Ground-state bootstrap of a soft mode with two components

On the whole of ℝ², with ħ = 1, H = ½(p_x² + p_y²) + V and
  V = 0.25(x² + y²) − 0.5(x² + y²)² + 0.5(x² + y²)³.
Bound the ground energy E₀ on both sides.

Bounds, including derived ones, are rounded outwards (lower ones down, upper ones up). Widths and growth factors come from the printed numbers, and keep two significant digits.

Expanded, V = 0.5x⁶ + 1.5x⁴y² + 1.5x²y⁴ + 0.5y⁶ − 0.5x⁴ − x²y² − 0.5y⁴ + 0.25x² + 0.25y². The ground state is invariant under y → −y, x → −x and (x, y) → (y, x). The partial derivatives of V are
  V_x = 3x⁵ + 6x³y² + 3xy⁴ − 2x³ − 2xy² + 0.5x
  V_y = 3x⁴y + 6x²y³ + 3y⁵ − 2x²y − 2y³ + 0.5y
Stationarity, ⟨[H, O]⟩ = 0, gives
  O = xp_x: ⟨p_x²⟩ = 3⟨x⁶⟩ + 6⟨x⁴y²⟩ + 3⟨x²y⁴⟩ − 2⟨x⁴⟩ − 2⟨x²y²⟩ + 0.5⟨x²⟩
So E₀ = ⟨ε⟩, with ε = 2x⁶ + 6x⁴y² + 6x²y⁴ + 2y⁶ − 1.5x⁴ − 3x²y² − 1.5y⁴ + 0.5x² + 0.5y².

Every state has ⟨O†O⟩ ≥ 0, and the ground state also has ⟨O†[H, O]⟩ ≥ 0, as O cannot lower its energy. For O = ∂_x + W, with a polynomial W, these are ⟨P⟩ ≥ 0 and ⟨N⟩ ≥ 0, where
  P = xV_x + W² − W_x, N = ½V_xx − 2WV_x + 0.5|∇W|², and likewise in the other variables.

From below:
  O = ∂_x + 1.1x + 0.5x³ + 0.5xy²: P₁ = 3.25x⁶ + 6.5x⁴y² + 3.25x²y⁴ − 0.9x⁴ − 0.9x²y² + 0.21x² − 0.5y² − 1.1
  O = ∂_y + 1.1y + 0.5x²y + 0.5y³: P₂ = 3.25x⁴y² + 6.5x²y⁴ + 3.25y⁶ − 0.9x²y² − 0.9y⁴ − 0.5x² + 0.21y² − 1.1
  ε − 0.48P₁ − 0.48P₂ = 0.44x⁶ + 1.32x⁴y² + 1.32x²y⁴ + 0.44y⁶ − 1.068x⁴ − 2.136x²y² − 1.068y⁴ + 0.6392x² + 0.6392y² + 1.056
This equals 1.04 + Σ vᵀGv, where the positive pivots of G's Gaussian elimination show that it is a sum of squares:
  v = (y², x², 1), G = [0.01, 0.008, −0.0114; 0.008, 0.01, −0.0114; −0.0114, −0.0114, 0.016], pivots ≈ 0.010, 0.0036, 0.0016
  v = (xy², x³, x), G = [0.444, 0.438, −0.538; 0.438, 0.44, −0.539; −0.538, −0.539, 0.662], pivots ≈ 0.44, 0.0079, 0.0015
  v = (y³, x²y, y), G = [0.44, 0.438, −0.539; 0.438, 0.444, −0.538; −0.539, −0.538, 0.662], pivots ≈ 0.44, 0.0080, 0.0015
Hence E₀ ≥ 1.04.

From above:
  O = ∂_x + 3x: N₃ = −18x⁶ − 36x⁴y² − 18x²y⁴ + 19.5x⁴ + 21x²y² + 1.5y⁴ − 6x² − y² + 4.75
  O = ∂_y + 3y: N₄ = −18x⁴y² − 36x²y⁴ − 18y⁶ + 1.5x⁴ + 21x²y² + 19.5y⁴ − x² − 6y² + 4.75
  −ε − 0.16N₃ − 0.16N₄ = 0.88x⁶ + 2.64x⁴y² + 2.64x²y⁴ + 0.88y⁶ − 1.86x⁴ − 3.72x²y² − 1.86y⁴ + 0.62x² + 0.62y² − 1.52
This equals −1.97 + Σ vᵀGv:
  v = (y², x², 1), G = [0.288, 0.284, −0.349; 0.284, 0.288, −0.349; −0.349, −0.349, 0.45], pivots ≈ 0.29, 0.0079, 0.024
  v = (xy², x³, x), G = [0.8988, 0.87065, −1.072; 0.87065, 0.88, −1.074; −1.072, −1.074, 1.318], pivots ≈ 0.90, 0.037, 0.0049
  v = (y³, x²y, y), G = [0.88, 0.8706, −1.074; 0.8706, 0.8987, −1.072; −1.074, −1.072, 1.318], pivots ≈ 0.88, 0.037, 0.0048
Hence E₀ ≤ 1.97.

Give weight 1 to x and y and weight 3 to each momentum. Both conditions, for all O up to a total weight, and stationarity, for products of two such O, form a semidefinite program in the moments. Its least and greatest ⟨H⟩ bound E₀, and its duals are checked exactly. The width between the bounds is relative to the zero-point energy, E₀ − min V ≈ 1.16.

constraints | free moments | lower | upper | width | seconds
⟨V⟩ with position moments only | 5 | −0.0001 | none | — | 0.02
weight 3, without ⟨O†[H, O]⟩ ≥ 0 | 5 | 1.053 | none | — | 0.03
weight 3 (12 operators) | 7 | 1.053 | 1.692 | 0.55 | 0.05
weight 4 (21 operators) | 12 | 1.119 | 1.209 | 0.078 | 0.08
weight 5 (33 operators) | 18 | 1.1602 | 1.1682 | 0.0069 | 0.1
weight 6 (51 operators) | 24 | 1.16302 | 1.16343 | 3.5×10⁻⁴ | 0.2
weight 7 (75 operators) | 33 | 1.16314797 | 1.16314860 | 5.4×10⁻⁷ | 0.4
weight 8 (105 operators) | 42 | 1.16314820 | 1.16314822 | 1.7×10⁻⁸ | 0.8

Trial states give E₀ ≤ 1.182 (Hartree product) and E₀ ≤ 1.16314822 (44 oscillator states a variable). The bootstrap's upper bound passes the first at weight 5.

With constraints left out at weight 6, each bound's distance from the opposite end of the best interval, [1.16314820, 1.16314822], grows by the factor in brackets:

restriction | lower | upper
momenta appear in no product | 1.149 (×110) | 1.692 (×1900)
no product of two momenta | 1.16295 (×1.5) | 1.16356 (×1.5)
no O above weight 3 mixes variables | 1.152 (×87) | 1.272 (×390)
⟨O†O⟩ only without momenta | 0.889 (×2100) | 1.268 (×370)
⟨O†[H, O]⟩ ≥ 0 only to weight 5, stationarity kept | 1.1602 (×23) | 1.1642 (×3.7)

The same constraints bound other means. The further columns are uncertified.

mean of | certified at weight 6 | a loose optimum at weight 3, without ⟨O†[H, O]⟩ ≥ 0 | Hartree product state
x² | [0.30120, 0.30142] | 0.3092 | 0.29
x²y² | [0.07965, 0.07974] | 0.096 | 0.086
x⁴ | [0.23897, 0.23919] | 0.2868 | 0.22
p_x² | [0.87666, 0.87695] | 0.81 | 0.89

The loose optimum has ⟨x⁴⟩/⟨x²⟩² = 3.00, while the true ratio is in [2.630, 2.637]. The variance of x is at least 0.301, so the dipole sum rule makes its polarizability at least 4 × 0.301² ≥ 0.362. The harmonic approximation min V + ½Σω, with min V ≈ 0 and ω ≈ 0.71, 0.71, gives 0.71, which is provably too low.